Exactly solvable pieces for the spin-1 Heisenberg model on the hexagonal pyrochlore lattice, J = (1, 1/2)

Spins 1 sit on the infinite hexagonal pyrochlore lattice (corner-sharing tetrahedra on the sites of hexagonal diamond). Its 3D cell has eight sites (A1 to A6, B1, B2), and A2(1,1,0) is A2 shifted by (1,1,0) cells. Each cell's 24 bonds form two symmetry classes:
class 1, J₁ = 1: A1–A2, A1–A2(1,1,0), A1–A3, A1–A3(1,0,0), A2–A3, A2–A3(0,−1,0), A4–A5, A4–A5(0,1,0), A4–A6, A4–A6(1,1,0), A5–A6, A5–A6(1,0,0) (making sheets)
class 2, J₂ = 1/2: A1–B1(1,0,0), A1–B2, A2–B1(0,−1,0), A2–B2, A3–B1, A3–B2, A4–B1, A4–B2(0,1,1), A5–B1, A5–B2(0,0,1), A6–B1, A6–B2(−1,0,1) (making a connected net)
H = Σ J Sᵢ·Sⱼ counts each bond once, with ħ = 1. Bound the ground-state energy per site, e.

Decimal bounds are rounded outwards (lower ones down, upper ones up). Gaps and percentages come from the printed numbers.

Let cₖ be the mean of ⟨S·S⟩ over class k. The classes have 3/2 and 3/2 bonds per site, so e = (3/2)c₁ + (3/4)c₂. An operator inequality on a small piece, averaged over its symmetry copies, constrains c₁ and c₂ in any state. Minimizing e under such constraints gives a lower bound. A piece's sites are numbered as listed, and a sum of spins shares its letter with its quantum number.

Single bonds allow −2 ≤ c₁, c₂ ≤ 1, so e ≥ −9/2, with the optimum c = (−2, −2).

Stars.
(a) On the six-arm star {A1, A2, A3, B2, A3(1,0,0), B1(1,0,0), A2(1,1,0)}, K = S₂+…+S₇ and T = S₁+K give S₁·K = (1/2)T(T+1) − (1/2)K(K+1) − 1, with minimum −7 at (K, T) = (6, 5) (next −6 at (5, 4), then −5 at (4, 3)). Its bonds 1–2, 1–3, 1–5, 1–7 (class 1) and 1–4, 1–6 (class 2) give 4c₁ + 2c₂ ≥ −7, which the last optimum's −12 violates.
By (a), e = (3/8)(4c₁ + 2c₂) ≥ −21/8, now at c = (−7/6, −7/6).

Simplices.
(b) On the triangle {A1, A2, A3}, T = S₁+S₂+S₃ gives S₁·S₂ + S₁·S₃ + S₂·S₃ = (1/2)T(T+1) − 3, with minimum −3 at T = 0 (next −2 at 1, then 0 at 2). Its three bonds of class 1 give 3c₁ ≥ −3, which the last optimum's −7/2 violates.
(c) On the tetrahedron {A1, A2, A3, B2}, T = S₁+S₂+S₃+S₄ gives S₁·S₂ + S₁·S₃ + S₁·S₄ + S₂·S₃ + S₂·S₄ + S₃·S₄ = (1/2)T(T+1) − 4, with minimum −4 at T = 0 (next −3 at 1, then −1 at 2). Its bonds 1–2, 1–3, 2–3 (class 1) and 1–4, 2–4, 3–4 (class 2) give 3c₁ + 3c₂ ≥ −4, which the last optimum's −7 violates.
By (b) and (c), e = (1/4)(3c₁) + (1/4)(3c₁ + 3c₂) ≥ −3/4 − 1 = −7/4, now at c = (−1, −1/3).

Complete multipartite pieces gain nothing, as c = (−1, −1/3) still satisfies the one inequality kept for these pieces: 2c₁ + 2c₂ ≥ −6, from equal weights on the square {A1, A2, A3, B2} (opposite corners first).

Pieces with weighted inner bonds.
(d) On the bow tie {A1, A2, A3, A3(1,0,0), A2(1,1,0)}, K = S₂+S₃, L = S₄+S₅, M = K+L and T = S₁+M give 2S₁·M + S₄·S₅ + S₂·S₃ = T(T+1) − M(M+1) + (1/2)L(L+1) + (1/2)K(K+1) − 6, with minimum −8 at (K, L, M, T) = (1, 1, 2, 1), (1, 2, 3, 2) and (2, 2, 4, 3) (next −7 at (0, 1, 1, 0) and (0, 2, 2, 1)), up to swapping like groups of sites. Its six bonds of class 1, counted with their weights, give 10c₁ ≥ −8, which the last optimum's −10 violates.
(e) On the 7-site piece {A1, A2, A3, B2, A3(1,0,0), B1(1,0,0), A2(1,1,0)}, K = S₂+S₃+S₄, L = S₅+S₆+S₇, M = K+L and T = S₁+M give 2S₁·M + S₅·S₆ + S₅·S₇ + S₆·S₇ + S₂·S₃ + S₂·S₄ + S₃·S₄ = T(T+1) − M(M+1) + (1/2)L(L+1) + (1/2)K(K+1) − 8, with minimum −10 at (K, L, M, T) = (1, 1, 2, 1), (1, 2, 3, 2) and (2, 2, 4, 3) (next −9), up to swapping like groups of sites. Its six class-1 and six class-2 bonds, counted with their weights, give 10c₁ + 8c₂ ≥ −10, which the last optimum's −38/3 violates.
By (d) and (e), e = (9/160)(10c₁) + (3/32)(10c₁ + 8c₂) ≥ −9/20 − 15/16 = −111/80, now at c = (−4/5, −1/4).

Trial states give upper bounds.
Point the spins in a plane, with A1 at 0°, A2 at 270°, A3 at 150°, A4 at 270°, A5 at 150°, A6 at 60°, B1 at 315°, B2 at 105°, and turn them by 300°, 0° and 0° per cell along the three axes. Then c₁ = (1/3)cos 90° + (1/3)cos 120° + (1/3)cos 150° and c₂ = (1/3)cos 45° + (1/3)cos 105° + (1/3)cos 165°, so e ≤ −0.8124.
Put A3, A6, B1 and B2 down and A1, A2, A4 and A5 up in every cell. Then 8 of 12 and 8 of 12 bonds are antiparallel, so c = (−1/3, −1/3) and e ≤ −3/4 = −0.75.
On each antiparallel bond, with i up and j down, now apply exp(−2iθ SˣᵢSʸⱼ), and write s = sin θ, u = cos θ. These gates commute, and a partner of spin S shortens a site's mean spin by u^(2S). Summing 2S over a site's partners gives m = 8. With g = uᵐ⁻¹, a gated bond's ⟨S·S⟩ is multiplied by gᵢgⱼ + s(gᵢ + gⱼ), and any other's by u^(2S) for each partner that its ends don't share:
  c₁ = (1/3)u⁸ − (2/3)u¹⁴ − (4/3)su⁷
  c₂ = (1/3)u⁸ − (2/3)u¹⁴ − (4/3)su⁷
At s = 0.18, c ≈ (−0.4511, −0.4511) and e ≤ −1.0149.
Or isolate the bond {A1, A2}, the two-arm star {A3, B1, B2} and the triangle {A4, A5, A6}, repeated in every cell. Rotation-averaged ground states make all other bonds vanish. On {A3, B1, B2}, K = S₂+S₃ and T = S₁+K give (1/2)S₁·K = (1/4)T(T+1) − (1/4)K(K+1) − 1/2, with minimum −3/2 at (K, T) = (2, 1). On {A4, A5, A6}, the levels are those of (b). So e ≤ (−2 − 3/2 − 3)/8 = −13/16 = −0.8125.

Each row keeps the pieces above it, except in the last column. Gaps run from the exact fractions above to the −1.0149 of the gated state, relative to its magnitude.
pieces added | inequalities kept for these pieces (the strongest for each left side) | e ≥ | gap | e ≥ from these and single bonds
single bonds | 4 | −4.5000 | 343% | −4.5000
stars | 6 | −2.6250 | 159% | −2.6250
simplices | 3 | −1.7500 | 72% | −1.7500
complete multipartite pieces | 1 | −1.7500 | 72% | −3.7500
pieces with weighted inner bonds | 59 | −1.3875 | 37% | −1.3875
The last column also rests on:
  for complete multipartite pieces, e = (3/4)c₁ + (3/8)(2c₁ + 2c₂) ≥ −3/2 − 9/4 = −15/4
Of the inequalities kept in all rows together, 63 aren't printed above, as no bound in the table needs them.

So −1.3875 ≤ e ≤ −1.0149. The gated state leaves slack 3.4890 in (d) and 1.8802 in (e). Multiplied by 9/160 and 3/32, that is 53% and 47% of the gap of 0.3726. With e ≤ −1.0149, single bonds and the lettered inequalities force −0.800 ≤ c₁ ≤ −0.137; −1.078 ≤ c₂ ≤ 0.247.

Varying J₂ alone also uses:
  6c₁ + 12c₂ ≥ −10, from weights 2 (1–2, 1–3, 1–4, 1–5, 1–6, 1–7) and 1 (2–3, 2–4, 3–4, 5–6, 5–7, 6–7) on the 7-site piece {B1, A3, A1(−1,0,0), A2(0,1,0), A4, A5, A6}
The bound is then a broken line:
J₂ | optimal c | e ≥
0 to 4/5 | (−4/5, −1/4) | −6/5 − (3/8)J₂
4/5 to 2 | (−5/9, −5/9) | −5/6 − (5/6)J₂